Hydrogen in a lens-shaped cavity and an electric field

Hard paraboloids keep an electron to r + z < 2 and r − z < 2, with H = −½∇² − 1/r + z, in atomic units. Enclose E, the lowest level with L_z = 0, in the 3D continuum.

Bounds are rounded outwards (lower ones down, upper ones up), as are the least and greatest ratios before they are added. Gaps come from the printed numbers.

The cavity runs from z = −1 to 1, so the free atom gives E ≥ −0.5 − 1.

With ξ = r + z, η = r − z and ψ = f(ξ)g(η), r(H − ε)ψ/ψ = α(ξ) + β(η) − 1, where
  αf = −ξf″ − f′ + (0.25ξ² − ½εξ)f,
  βg = −ηg″ − g′ + (−0.25η² − ½εη)g.
For positive f and g that vanish at the wall, min α + min β ≥ 1 proves E ≥ ε, and max α + max β ≤ 1 proves E ≤ ε, since (H − ε)ψ/ψ then has one sign (Barta). Put ξ = 2t in f and η = 2t in g, with derivatives in t from now on. When a quotient's numerator and denominator are expanded in t^j(1 − t)^(n − j), it is a weighted mean of the ratios of their coefficients.

At ε = 0.91:
  αf = −½t f″ − 0.5f′ − (0.91t − t²)f, and a finite α needs f″(1) = −f′(1),
  f = (1 − t)(21 − 4t − 7t² + 5t³ − t⁴) = 21 − 25t − 3t² + 12t³ − 6t⁴ + t⁵,
  α = (12.5 − 0.61t − 10.86t² + 14.87t³ − 11.55t⁴ + 5.91t⁵ − t⁶)/(21 − 4t − 7t² + 5t³ − t⁴),
  with ratios 12.5/21 ≈ 0.5952, 74.39/122 ≈ 0.6098, 173.59/288 ≈ 0.6027, 215.33/357 ≈ 0.6032, 149.3/247 ≈ 0.6045, 55.93/91 ≈ 0.6146, 9.26/14 ≈ 0.6614.
  βg = −½t g″ − 0.5g′ − (0.91t + t²)g, and a finite β needs g″(1) = −g′(1),
  g = (1 − t)(22 + 4t − 4t² − t³ − 2t⁴ + t⁵) = 22 − 18t − 8t² + 3t³ − t⁴ + 3t⁵ − t⁶,
  β = (9 + 4.98t − 14.14t² + 19.14t³ − 13.09t⁴ + 2.82t⁵ + 1.09t⁶ − t⁷)/(22 + 4t − 4t² − t³ − 2t⁴ + t⁵),
  with ratios 9/22 ≈ 0.4091, 67.98/158 ≈ 0.4303, 204.74/482 ≈ 0.4248, 338.14/809 ≈ 0.4180, 336.67/804 ≈ 0.4187, 200.69/471 ≈ 0.4261, 66.2/150 ≈ 0.4413, 8.8/20 ≈ 0.4400.
Since 0.595 + 0.409 > 1, E ≥ 0.91.

At ε = 1.2:
  αf = −½t f″ − 0.5f′ − (1.2t − t²)f,
  f = (1 − t)(65 − 5t − 26t² + 14t³ − 2t⁴) = 65 − 70t − 21t² + 40t³ − 16t⁴ + 2t⁵,
  α = (35 − t − 32t² + 51.2t³ − 42.8t⁴ + 16.4t⁵ − 2t⁶)/(65 − 5t − 26t² + 14t³ − 2t⁴),
  with ratios 35/65 ≈ 0.5385, 209/385 ≈ 0.5429, 488/924 ≈ 0.5281, 613.2/1160 ≈ 0.5286, 433.8/809 ≈ 0.5362, 161.4/299 ≈ 0.5398, 24.8/46 ≈ 0.5391.
  βg = −½t g″ − 0.5g′ − (1.2t + t²)g,
  g = (1 − t)(2 + t − t²) = 2 − t − 2t² + t³,
  β = (0.5 + 2.1t − 3.2t² + 0.2t³ + t⁴)/(2 + t − t²),
  with ratios 0.5/2 ≈ 0.2500, 4.1/9 ≈ 0.4556, 6.1/14 ≈ 0.4357, 2.1/9 ≈ 0.2333, 0.6/2 ≈ 0.3000.
Since 0.543 + 0.456 < 1, E ≤ 1.2.

Polynomials fitted to flatten α and β do better, and are checked exactly. Numerical solutions guide the fits and each ε. The ranges are taken at ε ≈ E, and gaps are relative to the rise 1.46 above the free level. Degree 2 gave no enclosure.
degree | range of α | range of β | lower | upper | relative gap | seconds
3 | 0.24 | 0.14 | 0.5 | 1.6 | 0.75 | 0.2
4 | 0.037 | 0.064 | 0.85 | 1.10 | 0.17 | 0.1
6 | 6.8e-4 | 1.7e-4 | 0.9578 | 0.9597 | 0.0013 | 0.1
8 | 2.0e-6 | 6.7e-6 | 0.958811 | 0.958831 | 1.4e-5 | 0.2
11 | 1.1e-9 | 2.2e-9 | 0.9588205139 | 0.9588205210 | 4.9e-9 | 0.2
α and β approach the separation constants 0.5916 and 0.4084 (uncertified).

Varying the coefficient of z:
coefficient of z | lower | upper
−1 | 0.95882 | 0.95883
0 | 0.97682 | 0.97683
1 | 0.95882 | 0.95883
2 | 0.90504 | 0.90505
E is concave in that coefficient, so at 1 the chords give −0.054 ≤ ⟨z⟩ ≤ −0.017.